The monomer–dimer gas on a two-dimensional net with coordination 5, 7 and 8

The infinite net has sites A, B and C in each cell (r₁,r₂). The bonds are A–A(0,1), A–B, A–B(1,0), A–B(1,−1), A–C, A–C(0,−1), B–B(0,1), B–C, B–C(−1,0), B–C(0,−1) and their translates, where a bare letter means cell 0. Dimers cover bonds, no two sharing a site, with activity z = 2. Bound the pressure p = lim (ln Z)/N per site.

Bounds are rounded outwards (lower ones down, upper ones up), and the gaps between them come from the printed numbers.

By Heilmann–Lieb the matching polynomial's roots are real, with squares x ≤ 4(8 − 1) = 28. So p is the mean of g(x) = ½ ln(1 + 2x), whose derivatives alternate in sign. By Godsil, ⟨xᵏ⟩ counts closed walks of length 2k on the tree of self-avoiding paths.

From A, the paths of 1, 2, … steps number 7, 41, 220, 1146, 5908, and the closed walks of 2, 4, … steps 7, 7² + 2×6 + 3×7 + 2×4 = 90, 7³ + 2×7×41 + 2×6² + 3×7² + 2×4² + 220 = 1388, then 23358 and 413548.
From B, the paths of 1, 2, … steps number 8, 44, 236, 1228, 6274, and the closed walks of 2, 4, … steps 8, 8² + 3×6 + 2×7 + 3×4 = 108, 8³ + 2×8×44 + 3×6² + 2×7² + 3×4² + 236 = 1706, then 29102 and 519610.
From C, the paths of 1, 2, … steps number 5, 33, 182, 964, 4984, and the closed walks of 2, 4, … steps 5, 5² + 2×6 + 3×7 = 58, 5³ + 2×5×33 + 2×6² + 3×7² + 182 = 856, then 14076 and 245772.
With eight rings of 3 bonds per cell, the mean first departs from that on the tree of all non-reversing paths at k = 3: 3998/3 − 6×8/3 = 3950/3.

For k = 0, 1, …, the moments mₖ = ⟨xᵏ⟩ begin 1, 20/3, 256/3, 3950/3, 66536/3, 1178930/3, 21585562/3, 404394556/3. The means of (28 − x)xᵏ begin 64/3, 304/3, 3218/3, 14688, 228026, 11424478/3.

A Gauss, Radau or Lobatto rule replaces the spectrum by a few weighted nodes with the same moments up to order K, fixing none, one or both ends of x's range as nodes. The others are the roots of a polynomial that is orthogonal under the weight which vanishes at those ends. The rule integrates a Hermite interpolant of g, whose remainder has one sign, so rules with a node at 0 give lower bounds and the others upper bounds.
K = 1: Lobatto gives (16/21) g(0) + (5/21) g(28), so p ≥ 0.481.
   Gauss gives g(20/3), so p ≤ 1.332.
K = 2: Radau gives (23/48) g(0) + (25/48) g(64/5), so p ≥ 0.854.
   Radau gives (256/279) g(19/4) + (23/279) g(28) ≈ 1.079 + 0.167, so p ≤ 1.246.
K = 3: Lobatto gives 0.4200 g(0) + 0.5497 g(1609/152) + 0.03028 g(28) ≈ 0 + 0.8517 + 0.0612, so p ≥ 0.912.
   Gauss, from the roots of 184x² − 3365x + 6732, gives 0.6806 g(2.286) + 0.3194 g(16.00) ≈ 0.585 + 0.558, so p ≤ 1.143.
K = 4: Radau, from the roots of 3366x² − 79880x + 357679, gives 0.3142 g(0) + 0.46807 g(5.989) + 0.21775 g(17.74) ≈ 0 + 0.5999 + 0.3916, so p ≥ 0.991.
   Radau, from the roots of 28384x² − 460456x + 759983, gives 0.62776 g(1.8649) + 0.3611 g(14.36) + 0.01110 g(28) ≈ 0.4877 + 0.6124 + 0.0224, so p ≤ 1.123.
K = 5: Lobatto, from the roots of 108569x² − 2362920x + 9275961, gives 0.2884 g(0) + 0.4535 g(5.139) + 0.2541 g(16.63) + 0.003989 g(28) ≈ 0 + 0.549 + 0.449 + 0.008, so p ≥ 1.006.
   Gauss, from the roots of 337133x³ − 9810440x² + 68922077x − 66214750, gives 0.5035 g(1.138) + 0.3370 g(9.201) + 0.1595 g(18.76) ≈ 0.299 + 0.500 + 0.291, so p ≤ 1.090.

Gaps are relative to the last row's midpoint, p ≈ 1.06, and K = 9 is skipped.
K | p ≥ | p ≤ | gap/p
6 | 1.030 | 1.083 | 5.0%
7 | 1.035 | 1.070 | 3.3%
8 | 1.044 | 1.068 | 2.3%
10 | 1.0506 | 1.0606 | 0.94%
These rules and 10 exact moments took 2 s. The Mayer series begins 20/3 − 256/3 + 15800/9 − 133072/3 ≈ −42680, with growing terms. Over a range of z, K = 8 gives:
z | p ≥ | p ≤
1/2 | 0.5844 | 0.5859
1 | 0.8017 | 0.8087
2 | 1.044 | 1.068
4 | 1.305 | 1.356
8 | 1.576 | 1.668
20 | 1.941 | 2.103

The covered share of the sites is ρ = ⟨zx/(1 + zx)⟩. Its derivatives in x alternate too, and the rules without the top node are Padé approximants. These are the first few.
ρ ≤ 20z/(3 + 20z) ≤ 0.9303
ρ ≥ 100z/(15 + 192z) ≥ 0.5012
ρ ≤ (3680z + 20196z²)/(552 + 10095z + 20196z²) ≤ 0.8682
ρ ≥ (67320z + 735904z²)/(10098 + 239640z + 1073037z²) ≥ 0.6437
K = 10 gives 0.744 ≤ ρ ≤ 0.779. The Bethe approximation, which ignores rings, gives p ≈ 1.0598, and that is not excluded by the bounds.